Slowest relaxation of a stirred mixture of 4 species

N particles react by
A + B ⇌ A + C, k = 6 forward, 9 back
A + D ⇌ 2B, k = 9 forward, 2 back
A + D ⇌ 2C, k = 2 forward, 1 back
2B ⇌ B + C, k = 4 forward, 6 back
B + D ⇌ C + D, k = 2 forward, 3 back
at rates k·nn′/N, or k·n(n − 1)/N for like reactants. Bound the master equation's least nonzero decay rate Δ, over all compositions, as N → ∞.

All bounds are rounded outwards (lower ones down, upper ones up).

Write dp/dt = −Hp/N. Detailed balance holds at A:B:C:D = 2:3:2:1, so H is similar to a sum of positive terms hᵢⱼ, one for each pair of particles. It conserves n(B) + n(C) + 2n(D). Two particles: H = [[6,−9], [−6,9]] on AB,AC; H = [[11,−4,0,−2], [−9,12,−6,0], [0,−8,6,0], [−2,0,0,2]] on AD,BB,BC,CC; H = [[2,−3], [−2,3]] on BD,CD; and H = 0 on any other pair. So a pair term has norm at most 19.73.

Upper bounds. The fractions obey a′ = −11ad + 2b² + c², b′ = −6ab + 9ac + 18ad − 8b² + 6bc − 2bd + 3cd, c′ = 6ab − 9ac + 4ad + 4b² − 6bc + 2bd − 2c² − 3cd, d′ = −11ad + 2b² + c². Near an equilibrium, linear observables are eigenfunctions up to an error of order 1/√N, so each nonzero eigenvalue x of the linearized dynamics is at least Δ. Among the species present, its matrix is minus the Jacobian. For absent species it is instead minus the rate matrix of one such particle in that background, which counts as lost when a reaction leaves two of them. A search for equilibria with low x gave these examples. By composition A:B:C:D,
1:0:0:0 has [[0,0,0,0], [0,6,−9,0], [0,−6,9,0], [0,0,0,11]], x²(x − 11)(x − 15) = 0, so Δ ≤ 11.
0:0:0:1 has [[11,0,0,0], [0,2,−3,0], [0,−2,3,0], [0,0,0,0]], x²(x − 5)(x − 11) = 0, so Δ ≤ 5.
1:3:2:2 has [[22,−12,−4,11], [−36,46,−33,−18], [−8,−22,41,−4], [22,−12,−4,11]]/8, x²(64x² − 960x + 3335) = 0, so Δ ≤ (60 − √265)/8 ≤ 5.466.
2:3:2:1 has [[11,−12,−4,22], [−18,50,−39,−36], [−4,−26,47,−8], [11,−12,−4,22]]/8, x²(64x² − 1040x + 3841) = 0, so Δ ≤ (65 − 8√6)/8 ≤ 5.676.

Lower bounds. H² sums products of pair terms that coincide (≥ 0), share one particle (T) or are disjoint (R ≥ 0). If T + tR ≥ κH for n particles and some fixed t, averaging over the n-subsets of N particles gives T + tR(n − 3)/(N − 3) ≥ κH(N − 2)/(n − 2). For large N the left side is at most H², so Δ ≥ κ/(n − 2). For n = 3, κ is the least generalized eigenvalue away from the zero mode. On the classes of connected states on which H acts:
AAB,AAC: H = [[12,−18], [−12,18]], T = [[180,−270], [−180,270]], κ = 15
AAD,ABB,ABC,ACC: H = [[22,−4,0,−2], [−18,24,−15,0], [0,−20,21,−18], [−4,0,−6,20]], T = [[242,−92,48,−58], [−414,540,−432,288], [288,−576,540,−468], [−116,128,−156,238]], 62κ³ − 2707κ² + 31455κ − 108540 = 0, κ = 6.904
ABD,ACD,BBB,BBC,BCC,CCC: H = [[19,−12,−12,0,−2,0], [−8,23,0,−4,0,−6], [−9,0,36,−12,0,0], [0,−9,−24,24,−12,0], [−2,0,0,−8,14,0], [0,−2,0,0,0,6]], T = [[308,−354,−384,160,−40,72], [−236,362,192,−96,16,−96], [−288,216,1008,−504,144,0], [240,−216,−1008,600,−240,0], [−40,24,192,−160,120,0], [16,−32,0,0,0,24]], 91κ⁵ − 5650κ⁴ + 108476κ³ − 789632κ² + 2331840κ − 2380800 = 0, κ = 2.544
ADD,BBD,BCD,CCD: H = [[22,−4,0,−2], [−18,16,−9,0], [0,−12,11,−6], [−4,0,−2,8]], T = [[242,−60,16,−34], [−270,188,−120,72], [96,−160,132,−84], [−68,32,−28,46]], 44κ³ − 1169κ² + 9131κ − 19644 = 0, κ = 3.547
BDD,CDD: H = [[4,−6], [−4,6]], T = [[20,−30], [−20,30]], κ = 5
So Δ ≥ 2.54.
For n = 4, t = 1, κ is the least generalized eigenvalue away from the zero mode. On the classes of connected states on which H acts:
AAAB,AAAC: H = [[18,−27], [−18,27]], T + R = [[540,−810], [−540,810]], κ = 30
AAAD,AABB,AABC,AACC: H = [[33,−4,0,−2], [−27,36,−24,0], [0,−32,36,−36], [−6,0,−12,38]], T + R = [[726,−184,96,−116], [−1242,1584,−1350,900], [864,−1800,1962,−2124], [−348,400,−708,1340]], 94κ³ − 9313κ² + 267876κ − 2372004 = 0, κ = 18.98
AABD,AACD,ABBB,ABBC,ABCC,ACCC: H = [[36,−21,−12,0,−2,0], [−14,43,0,−4,0,−6], [−18,0,54,−21,0,0], [0,−18,−42,45,−30,0], [−4,0,0,−20,38,−27], [0,−4,0,0,−6,33]], T + R = [[1302,−1374,−804,328,−122,180], [−916,1632,336,−260,136,−378], [−1206,756,3060,−1728,648,0], [984,−1170,−3456,2868,−2004,864], [−244,408,864,−1336,1678,−1512], [80,−252,0,128,−336,846]], κ = 12.20
the 9 states connected to AADD: κ = 6.953
ABDD,ACDD,BBBD,BBCD,BCCD,CCCD: H = [[32,−15,−12,0,−2,0], [−10,37,0,−4,0,−6], [−18,0,42,−15,0,0], [0,−18,−30,31,−18,0], [−4,0,0,−12,22,−9], [0,−4,0,0,−2,15]], T + R = [[966,−870,−612,216,−82,108], [−580,1128,240,−180,56,−234], [−918,540,1716,−864,288,0], [648,−810,−1728,1268,−708,216], [−164,168,384,−472,510,−288], [48,−156,0,32,−64,198]], κ = 8.459
ADDD,BBDD,BCDD,CCDD: H = [[33,−4,0,−2], [−27,20,−12,0], [0,−16,16,−12], [−6,0,−4,14]], T + R = [[726,−120,32,−68], [−810,432,−294,180], [288,−392,362,−300], [−204,80,−100,188]], 52κ³ − 2799κ² + 46316κ − 229548 = 0, κ = 9.182
BDDD,CDDD: H = [[6,−9], [−6,9]], T + R = [[60,−90], [−60,90]], κ = 10
So Δ ≥ 3.47.

Lower bounds on Δ as n grows. Knabe's version uses only the n-particle gap ε and the pair term's norm, and the other columns are κ/(n − 2):
n | largest matrix | gap ε of H ≥ | Knabe (ε − 19.73)/(n − 2) | t = 0 | t = 1 | t = 100 | seconds
3 | 6 | 5.589 | none | 2.54 | 2.54 | 2.54 | 0.04
4 | 9 | 11.21 | none | 2.87 | 3.47 | 4.05 | 0.06
5 | 12 | 18.77 | none | 3.05 | 3.86 | 4.53 | 0.07
7 | 20 | 30 | 2.054 | 3.11 | 4.44 | 4.959 | 0.1
10 | 36 | 45 | 3.15 | 3.15 | 4.87 | 5 | 0.2
15 | 72 | 70 | 3.86 | 3.17 | 5 | 5 | 0.8
25 | 182 | 119.9 | 4.35 | 3.18 | 4.99999 | 4.99999 | 2

So Δ = 5 exactly. A worst state (uncertified) at n = 25, t = 100 has mean composition ≈0:2:2:96%, against 0:0:0:100% for the best equilibrium above.